A particle in a wavy disc with the harmonics 1 and 6

A hard wall follows (ρ cos t, ρ sin t), with ρ = 1 + 0.2 cos t − 0.02 cos 6t. Bound the lowest eigenvalue λ of the continuum −∇² inside.

Bounds, including those on the sums u and v, are rounded outwards (lower ones down, upper ones up). Percentages come from the printed bounds.

The area is 1.0202π, so Faber–Krahn gives λ ≥ 5.668. In polar coordinates, these two sums solve −∇²ψ = k²ψ exactly, for k = 2.35 and 2.41:

u = J₀(2.35r) + 0.47 J₁(2.35r) cos θ + 0.03 J₂(2.35r) cos 2θ + 0.04 J₄(2.35r) cos 4θ + 0.07 J₅(2.35r) cos 5θ − 4.6 J₆(2.35r) cos 6θ
v = J₀(2.41r) + 0.52 J₁(2.41r) cos θ + 0.02 J₂(2.41r) cos 2θ + 0.01 J₃(2.41r) cos 3θ + 0.09 J₄(2.41r) cos 4θ − 0.02 J₅(2.41r) cos 5θ − 3.7 J₆(2.41r) cos 6θ

Along the part of the wall that symmetry doesn't repeat, with each term rounded to four decimals and left out if that gives zero:

t | r | u on the wall | v on the wall
0° | 1.180 | −0.1739 + 0.1967 + 0.0143 + 0.0041 + 0.0022 − 0.0343 = 0.0091 | −0.2027 + 0.2054 + 0.0096 + 0.0028 + 0.0101 − 0.0007 − 0.0316 = −0.0071
15° | 1.193 | −0.1867 + 0.1854 + 0.0124 + 0.0021 + 0.0006 = 0.0138 | −0.2150 + 0.1929 + 0.0084 + 0.0020 + 0.0052 − 0.0002 = −0.0067
30° | 1.193 | −0.1867 + 0.1662 + 0.0072 − 0.0021 − 0.0020 + 0.0365 = 0.0191 | −0.2151 + 0.1729 + 0.0048 − 0.0052 + 0.0006 + 0.0336 = −0.0084
45° | 1.141 | −0.1346 + 0.1485 − 0.0037 − 0.0013 = 0.0089 | −0.1645 + 0.1565 − 0.0019 − 0.0091 + 0.0004 = −0.0186
60° | 1.080 | −0.0671 + 0.1146 − 0.0068 − 0.0016 + 0.0007 − 0.0211 = 0.0187 | −0.0981 + 0.1222 − 0.0046 − 0.0024 − 0.0038 − 0.0002 − 0.0195 = −0.0064
75° | 1.052 | −0.0342 + 0.0613 − 0.0115 + 0.0014 + 0.0013 = 0.0183 | −0.0655 + 0.0657 − 0.0078 − 0.0016 + 0.0035 − 0.0004 = −0.0061
90° | 1.020 | 0.0041 − 0.0129 + 0.0026 + 0.0154 = 0.0092 | −0.0274 − 0.0088 + 0.0063 + 0.0142 = −0.0157
105° | 0.948 | 0.0947 − 0.0671 − 0.0104 + 0.0010 − 0.0008 = 0.0174 | 0.0635 − 0.0730 − 0.0071 + 0.0013 + 0.0024 + 0.0003 = −0.0126
120° | 0.880 | 0.1848 − 0.1343 − 0.0055 − 0.0008 − 0.0003 − 0.0067 = 0.0372 | 0.1548 − 0.1472 − 0.0038 + 0.0015 − 0.0019 + 0.0001 − 0.0062 = −0.0027
135° | 0.859 | 0.2137 − 0.1913 − 0.0014 + 0.0004 = 0.0214 | 0.1842 − 0.2101 + 0.0010 − 0.0035 − 0.0001 = −0.0285
150° | 0.847 | 0.2297 − 0.2350 + 0.0053 − 0.0007 + 0.0004 + 0.0054 = 0.0051 | 0.2004 − 0.2584 + 0.0036 − 0.0016 − 0.0001 + 0.0050 = −0.0511
165° | 0.807 | 0.2841 − 0.2639 + 0.0085 + 0.0006 − 0.0001 = 0.0292 | 0.2560 − 0.2912 + 0.0059 − 0.0009 + 0.0014 = −0.0288
180° | 0.780 | 0.3208 − 0.2735 + 0.0094 + 0.0010 − 0.0003 − 0.0034 = 0.0540 | 0.2936 − 0.3024 + 0.0065 − 0.0011 + 0.0024 + 0.0001 − 0.0031 = −0.0040

A fine grid with a bound on the second derivative proves u ≥ 0.0049 and v ≤ −0.0022 on the whole wall. As v(0) = 1, a nodal domain of v lies inside, so λ ≤ 2.41² = 5.8081. If u were negative somewhere inside, that nodal domain would have the level 2.35², and so by Faber–Krahn an area of at least 1.047π. The area 1.0202π is too small. So u is positive, and by Barta λ ≥ 2.35² = 5.5225, which falls short of the first bound. Linear programs for the coefficients, which must leave a margin for the gaps in the grid, give:

highest order | lower | upper | gap/upper | time
0 | 4.02 | 9.51 | 58% | 0.3 s
1 | 5.40 | 5.97 | 9.5% | 0.4 s
2 | 5.45 | 5.92 | 7.9% | 0.4 s
4 | 5.45 | 5.90 | 7.6% | 0.5 s
7 | 5.639 | 5.728 | 1.6% | 0.8 s
11 | 5.676 | 5.692 | 0.28% | 1.2 s
17 | 5.6824 | 5.6857 | 0.058% | 1.9 s

The best lower bound, 5.6824, beats Faber–Krahn by 0.25%.